A two-dimensional donor in a magnetic field, with a flux line: moment bounds

In effective atomic units H = ½(p + A)² − 1/r in the continuum plane, with A_φ = ½r + 0.25/r and no spin. Enclose E, the lowest level that goes as e^(imφ) with m = −1 and vanishes at the origin.

Bounds are rounded outwards (lower ones down, upper ones up). Gaps and percentages come from the printed numbers.

The radial potential is (9/32)/r² − 1/r − 0.375 + 0.125r². Without the charge, the lowest radial function is g = r^(3/4) exp(−0.25r²), at 0.5. Write E = 0.5 − b. Then b > 0, and dropping the r² term gives b ≤ 1.195.

The true radial function ψ is positive, so μⱼ = ∫rʲgψ dr are moments of a positive measure. Testing the equation against rʲg gives (b + ½j)μⱼ₊₁ = μⱼ + ½j(j + 3/2)μⱼ₋₁. From μ₀ = 1,
  μ₁ = 1/b
  μ₂ = (μ₁ + (5/4)μ₀)/(b + 0.5) = (4 + 5b)/[2b(1 + 2b)]
  μ₃ = (μ₂ + (7/2)μ₁)/(b + 1) = (11 + 19b)/[2b(1 + 2b)(1 + b)]
  μ₄ = (μ₃ + (27/4)μ₂)/(b + 1.5) = (152 + 319b + 135b²)/[4b(1 + 2b)(1 + b)(3 + 2b)]
  μ₅ = (μ₄ + 11μ₃)/(b + 2) = (878 + 2057b + 971b²)/[4b(1 + 2b)(1 + b)(3 + 2b)(2 + b)]
  μ₆ = (μ₅ + (65/4)μ₄)/(b + 2.5) = (23272 + 59578b + 42169b² + 8775b³)/[8b(1 + 2b)(1 + b)(3 + 2b)(2 + b)(5 + 2b)]

So every Hankel determinant of the moments is positive. Each is cleared of positive factors here, and solved within the interval left so far.
  μ₀μ₂ − μ₁²: −2 + 5b² > 0, so b ≥ 0.63245.
  μ₁μ₃ − μ₂²: 6 + 26b + 11b² − 25b³ > 0, which gains nothing at this precision.
  3×3, from μ₀ to μ₄: 8 − 182b² − 361b³ + 99b⁴ + 593b⁵ + 275b⁶ > 0, so b ≥ 0.78508.
  3×3, from μ₁ to μ₅: 484 + 5324b + 19718b² + 26603b³ − 3880b⁴ − 41126b⁵ − 33690b⁶ − 8425b⁷ > 0, so b ≤ 0.84935.
  4×4, from μ₀ to μ₆: 23888 + 253856b + 1042392b² + 1756344b³ − 576648b⁴ − 7215296b⁵ − 10869623b⁶ − 3261050b⁷ + 9043547b⁸ + 12619236b⁹ + 7338183b¹⁰ + 2082750b¹¹ + 235125b¹² > 0, so b ≥ 0.81405.

To illustrate, take b a little off the final result. At b = 0.81, μ₁ to μ₆ are 1.23457, 1.89662, 3.43514, 7.02914, 15.9486 and 39.3269, and the matrix from μ₀ has pivots 1.00, 0.372, 0.221 and −0.38. At b = 0.83, μ₁ to μ₇ are 1.204819, 1.845729, 3.312894, 6.768911, 15.26882, 37.61670 and 99.52090, and the matrix from μ₁ has pivots 1.20, 0.485, 0.249 and −2.6. So both are excluded.

Exact root isolation continues this, with abs(b) taken at the last upper bound:
last moment | degree in b | b ≥ | b ≤ | gap/abs(b) | seconds
μ₂ | 2 | 0.63 | 1.20 | 0.70 | <0.001
μ₃ | 3 | 0.63 | 1.20 | 0.70 | 0.001
μ₄ | 6 | 0.78 | 1.20 | 0.51 | 0.004
μ₅ | 7 | 0.785 | 0.850 | 0.079 | 0.003
μ₆ | 12 | 0.814 | 0.850 | 0.044 | 0.007
μ₇ | 14 | 0.8140 | 0.8208 | 0.0083 | 0.009
μ₈ | 20 | 0.8177 | 0.8208 | 0.0038 | 0.02
μ₉ | 22 | 0.81775 | 0.81840 | 7.9e-4 | 0.02
μ₁₀ | 30 | 0.81814 | 0.81840 | 3.2e-4 | 0.04
μ₁₁ | 33 | 0.818141 | 0.818200 | 7.2e-5 | 0.04
μ₁₂ | 42 | 0.818177 | 0.818200 | 2.8e-5 | 0.1
μ₁₃ | 45 | 0.8181779 | 0.8181830 | 6.2e-6 | 0.1
μ₁₄ | 56 | 0.8181811 | 0.8181830 | 2.3e-6 | 0.2
So −0.3181830 ≤ E ≤ −0.3181811. First-order theory gives b ≈ √0.5·Γ(5/4)/Γ(7/4) ≈ 0.6974, which understates the binding by 15%.